Ground-state phase diagram of the hard-core lattice gas on the stacked triangular lattice

The infinite stacked triangular lattice consists of the integer points (x, y, z), with metric R² = x² + xy + y² + 2z². Each site has an occupation n = 0 or 1, and H = Σ V nᵢnⱼ − Σ μ nᵢ, counting each pair once, with couplings labelled by symmetry class. No two particles may form a pair of class 1.

class | R² | example | pairs per site
1 | 1 | (0,0,0) to (1,0,0) | 3
2 | 2 | (0,0,0) to (0,0,1) | 1
3 | 3 | (0,0,0) to (1,0,1), Δz = ±1 | 6
4 | 4 | (0,0,0) to (2,0,0) | 3

Bound the ground-state energy per site, E₀, for all real V₂, V₃, V₄ and μ.

With spatial averages θ = ⟨n⟩ and P = ⟨nᵢnⱼ⟩, the energy per site is E = −μθ + V₂P₂ + 6V₃P₃ + 3V₄P₄. An inequality that holds in every state of a small cluster can be averaged over all the cluster's symmetry images. That makes it a linear constraint on these moments in any configuration, periodic or not. Below, a, b, c, … are the values on a cluster's sites, in order, and brackets give the classes of their pairs.

On the pair a (0,0,0), b (2,0,0) [in class 4], L₁ = ⟨b(1−a)⟩ = θ − P₄ ≥ 0.
On the tetrahedron a (0,0,0), b (1,0,0), c (0,1,0), d (0,0,1) [ab, ac, bc excluded; ad in class 2; bd, cd in 3], the integer N = a+b+c−d has ⟨N⟩ = 2θ and ⟨N²⟩ = 4θ − 2P₂ − 4P₃, so N(N−1) ≥ 0 gives L₂ = θ − P₂ − 2P₃ ≥ 0.
On a (1,−1,0), b (0,0,0), c (1,0,0), d (2,0,0), e (0,1,0) [ab, ac, bc, be, cd, ce excluded; ad, ae, de in a further class 3′, with R² = 3; bd in 4], N = 2a+3b+2c−d+2e has ⟨N⟩ = 8θ and ⟨N²⟩ = 22θ − 6P₄, so (N−2)(N−3) ≥ 0 gives L₃ = 1 − 3θ − P₄ ≥ 0.
On a (0,0,0), b (1,0,0), c (0,1,0), d (0,0,1), e (1,0,1), f (0,1,1) [ab, ac, bc, de, df, ef excluded; ad, be, cf in 2; ae, af, bd, bf, cd, ce in 3], N = a+b+c+d+e+f has ⟨N⟩ = 6θ and ⟨N²⟩ = 6θ + 6P₂ + 12P₃, so (N−1)(N−2) ≥ 0 gives L₄ = 1 − 6θ + 3P₂ + 6P₃ ≥ 0.
On a (0,0,0), b (1,0,0), c (2,0,0), d (0,1,0), e (1,1,0), f (1,0,1), g (0,1,1), add these lines, whose means follow the arrows:
  a + f + g → 3θ
  −(bf + dg) → −2P₂
  −(af + ag + bg + df + ef + eg) → −6P₃
  −ac → −P₄
Over 27 allowed states the least sum is 0, so L₅ = 3θ − 2P₂ − 6P₃ − P₄ ≥ 0.
On a (0,0,0), b (1,0,0), c (−1,1,0), d (0,1,0), e (1,1,0), f (0,0,1), g (1,0,1), k (0,1,1), add:
  −2(a + b + d + f + g + k) → −12θ
  2(af + bg + dk) → 6P₂
  2(ag + ak + bf + bk + cf + df + dg + eg) + ck + ek → 18P₃
  −2ce → −2P₄
Over 36 allowed states the least sum is −2, so L₆ = 1 − 6θ + 3P₂ + 9P₃ − P₄ ≥ 0.
On a (0,0,0), b (1,0,0), c (2,0,0), d (0,1,0), e (1,1,0), f (0,0,1), g (1,0,1), k (2,0,1), l (0,1,1), m (1,1,1), add:
  −2(b + d + e + g + l + m) → −12θ
  2(bg + dl + em) + af + ck → 8P₂
  2(al + bl + bm + cm + df + dg + dm + eg + ek + el) + ag + bf + bk + cg → 24P₃
  −2(ac + fk) → −4P₄
Over 81 allowed states the least sum is −2, so L₇ = 1 − 6θ + 4P₂ + 12P₃ − 2P₄ ≥ 0.

These, with the obvious P₂ ≥ 0, P₃ ≥ 0 and P₄ ≥ 0, enclose a polytope with 7 vertices. As E is linear, its least value at a vertex bounds E₀ from below.

vertex | k with Lₖ = 0 | θ | P₂ | P₃ | P₄ | E
I | 1, 2, 5 | 0 | 0 | 0 | 0 | 0
II | 2, 3, 4, 6 | 1/3 | 1/3 | 0 | 0 | (V₂ − μ)/3
III | 2, 3, 4, 5 | 1/3 | 0 | 1/6 | 0 | (3V₃ − μ)/3
IV | 1, 2, 3, 5, 6, 7 | 1/4 | 1/4 | 0 | 1/4 | (V₂ + 3V₄ − μ)/4
V | 1, 3, 4, 5, 6, 7 | 1/4 | 0 | 1/12 | 1/4 | (2V₃ + 3V₄ − μ)/4
VI | 4, 6, 7 | 1/6 | 0 | 0 | 0 | −μ/6
VII | 1, 7 | 1/8 | 0 | 0 | 1/8 | (3V₄ − μ)/8

Periodic structures realize these:
I: the empty lattice.
II: particles only where x − y ≡ 0 mod 3 (3-site cell, space group P6/mmm).
III: particles only where x − y − z ≡ 0 mod 3 (3-site cell, space group R-3m).
IV: particles only at (0,0,0), with periods (0,0,1), (2,0,0), (0,2,0) (4-site cell, space group P6/mmm).
V: particles only at (0,0,0), with periods (1,0,1), (1,0,−1), (0,2,0) (4-site cell, space group Fmmm).
VI: particles only where 2x − 2y + 3z ≡ 0 mod 6 (6-site cell, space group P6/mmm).
VII: particles only at (0,0,0), with periods (2,0,0), (0,2,0), (0,0,2) (8-site cell, space group P6/mmm).

As all 7 are realized, the bound is always exact. A realized vertex is a ground state wherever no adjacent vertex (in brackets) is lower, for example:
V: μ ≥ 2V₃ + 3V₄ (I), 4V₂ ≥ 6V₃ + 9V₄ + μ (II), 6V₃ ≥ 9V₄ + μ (III), V₂ ≥ 2V₃ (IV), μ ≥ 6V₃ + 9V₄ (VI), μ ≥ 4V₃ + 3V₄ (VII).
VI: μ ≥ 0 (I), 2V₂ ≥ μ (II), 6V₃ ≥ μ (III), 3V₂ + 9V₄ ≥ μ (IV), 6V₃ + 9V₄ ≥ μ (V), 9V₄ + μ ≥ 0 (VII).
VII: μ ≥ 3V₄ (I), 2V₂ + 3V₄ ≥ μ (IV), 4V₃ + 3V₄ ≥ μ (V), 9V₄ + μ ≤ 0 (VI).

The last table starts from the box in which each moment has its own range, and admits the Lₖ by cluster size. It counts the region's vertices and those that a structure realizes. The searches whose results were kept took 0.2 s, with candidate clusters and inequalities already listed.

inequalities | vertices | realized | relative volume
none | 16 | 1 | 4740
up to 2 sites | 12 | 1 | 2370
up to 4 sites | 7 | 1 | 296
up to 5 sites | 7 | 4 | 2.11
up to 6 sites | 9 | 6 | 1.28
up to 7 sites | 8 | 6 | 1.10
up to 8 sites | 7 | 6 | 1.01
up to 10 sites | 7 | 7 | 1.00